A moment hierarchy for spins 1 on a gyroelongated pentagonal pyramid

All 11 sites have spin s = 1. H = Σ J Sᵢ·Sⱼ over 25 bonds:
J = 1 on the path 1–2–…–10, 1–5, 1–6, 1–7, 1–11, 2–7, 2–8, 2–11, 3–8, 3–9, 3–11, 4–9, 4–10, 4–11, 5–10, 5–11, 6–10
It has 177,147 states and 10 site symmetries. Enclose its ground-state energy E₀.

Bounds are rounded outwards (lower ones down, upper ones up). Gaps and percentages come from the printed bounds.

Luttinger–Tisza. As a matrix, J + diag(μ) ⪰ 0 for μ = 2.26 on {1…5}, 2.22 on {6…10} and 1.52 on {11}. Then H + ½Σ μSᵢ² is a sum of squares, and E₀ ≥ −½Σ μ s(s+1) = −½(5×2.26×2 + 5×2.22×2 + 1.52×2) ≥ −23.920. With s² instead, unentangled states have ⟨H⟩ ≥ −11.960.

Or split H into solvable pieces and their symmetry images, and add up the minima. S(A) sums the spins on the sites A:
  0.25 S₁·S(2,5) ≥ −0.25×1×(2 + 1) = −0.75; likewise S₂·S(1,3), S₃·S(2,4), S₄·S(3,5) and S₅·S(1,4)
  0.25 S(1,2,11)² ≥ 0; likewise S(1,5,11)², S(2,3,11)², S(3,4,11)² and S(4,5,11)²
  0.5 S(1,6,7)² ≥ 0; likewise S(2,7,8)², S(3,8,9)², S(4,9,10)² and S(5,6,10)²
Pairs in several pieces get their full J: 0.5 + 2×0.25 = 1 on 1–2; 2×0.5 = 1 on 1–11 (and pairs equivalent by symmetry). Subtract the squares' s(s+1) terms, 11.25×2 = 22.5. So E₀ ≥ −5×0.75 − 22.5 = −26.25.

From above, couple spins of sizes a and b to c (a ⊗ b → c), step by step. In a coupled state Sᵢ acts as gᵢS(A) (projection theorem), with g = 1 at first. Joining A to B adds the energy K times the product S(A)·S(B), where K = Σ J gᵢgⱼ over the bonds between them:
  Align S(1,3) to 2: g = 1/2.
  Align S(5,9) to 2: g = 1/2.
  Align S(6,8) to 2: g = 1/2.
  S(6,8) with S₇, 2 ⊗ 1 → 1: product (2 − 6 − 2)/2 = −3, K = 2×1×(1/2) = 1, energy −3; g scales by (6 − 3)/2 = 3/2 and −1/2.
  S(1,3) with S₁₁, 2 ⊗ 1 → 2: product (6 − 6 − 2)/2 = −1, K = 2×1×(1/2) = 1, energy −1; g scales by (6 − 1)/6 = 5/6 and 1/6.
  S(1,3,11) with S₂, 2 ⊗ 1 → 1: product (2 − 6 − 2)/2 = −3, K = 2×1×(5/12) + 1×(1/6) = 1, energy −3; g scales by (6 − 3)/2 = 3/2 and −1/2.
  S(1,2,3,11) with S₁₀, 1 ⊗ 1 → 2: product (6 − 2 − 2)/2 = 1, K = 0, energy 0; g scales by 1/2 and 1/2.
  S₄ with S(6,7,8), 1 ⊗ 1 → 2: product (6 − 2 − 2)/2 = 1, K = 0, energy 0; g scales by 1/2 and 1/2.
  S(1,2,3,10,11) with S(5,9), 2 ⊗ 2 → 2: product (6 − 6 − 6)/2 = −3, K = 2×1×(5/16)×(1/2) + 2×1×(1/2)×(1/2) + 1×(1/8)×(1/2) = 0.875, energy −2.625; g scales by 1/2 and 1/2.
  S(1,2,3,5,9,10,11) with S(4,6,7,8), 2 ⊗ 2 → 0: product (0 − 6 − 6)/2 = −6, K = 53/64, energy −159/32.
So E₀ ≤ −2×3 − 1 − 2.625 − 159/32 = −467/32, with S = 0.

Matrix-product states of spin 0 keeping 10, 30 and 51 multiplets (1 s) certify E₀ ≤ −16.191, −16.613 and −16.643. From below, minimize ⟨H⟩ over moments that obey ⟨O†O⟩ ≥ 0 for O in a growing span of operators, and two commutator conditions that any ground state meets. Quadratics are Sᵢ·Sⱼ, Sᵢ×Sⱼ and the symmetric traceless tensors SᵢᵃSⱼᵇ (also with i = j). Gaps are relative to the best trial energy, −16.643:
  the identity and the 11 spins, which is Luttinger–Tisza with the best μ (9 moments, <0.1 s): E₀ ≥ −23.876, gap 43%
  + quadratics on the 25 bonds (118 moments, <0.1 s): E₀ ≥ −17.895, gap 7.5%
  + quadratics on 50 pairs within distance 2 (189 moments, 0.2 s): E₀ ≥ −17.640, gap 6.0%
  + quadratics on all 55 pairs (189 moments, 0.2 s): E₀ ≥ −17.628, gap 5.9%
  + ⟨[H, Sᵢ·Sⱼ×Sₖ]⟩ = 0 (189 moments, 0.1 s): E₀ ≥ −17.608, gap 5.8%
  + ⟨[O†, [H, O]]⟩ ≥ 0 (189 moments, 0.5 s): E₀ ≥ −17.428, gap 4.7%
  + Sᵢ(Sⱼ·Sₖ) and Sᵢ·Sⱼ×Sₖ on connected sites (1724 moments, 5 s): E₀ ≥ −17.038, gap 2.4%
So −1.5490 ≤ E₀/11 ≤ −1.5130. Entanglement gains at least −11.96 + 16.643 = 4.683, and the enclosure's width, 0.395, is 8.4% of that.

The quadratics gain 6.248 in reaching −17.628. That bound falls to −18.251 (10% of the gain lost) without Sᵢ·Sⱼ, falls to −20.921 (53% of the gain lost) without Sᵢ×Sⱼ and falls to −17.647 (under 1% of the gain lost) without the tensors.

Uncertified mean ⟨Sᵢ·Sⱼ⟩ in the last relaxation (trial state in brackets), for 50 of the 55 pairs:
  distance 1: −0.828 (−0.854) on 5 pairs like 1–2, −0.474 (−0.449) on 10 pairs like 1–6, −0.543 (−0.488) on 5 pairs like 1–11, −1.090 (−1.089) on 5 pairs like 6–7
  distance 2: 0.369 (0.331) on 5 pairs like 1–3, 0.623 (0.626) on 10 pairs like 1–8, 0.290 (0.278) on 5 pairs like 6–8
  distance 3: −0.842 (−0.821) on 5 pairs like 1–9
The pieces' gap of 58% arises as the trial state's unrounded correlations give 0.25 S₁·S(2,5) ≈ −0.43 against −0.75, 0.25 S(1,2,11)² ≈ 0.58 against 0 and 0.5 S(1,6,7)² ≈ 1.0 against 0.

With ⟨H⟩ at most the trial energy, quadratics and commutators certify that in any ground state ⟨Sᵢ·Sⱼ⟩, averaged over the 10 pairs like 1–6, is in [−0.763, −0.286], out of [−2, 1]. Likewise S(S+1) ≤ 3, so the total spin is at most 1.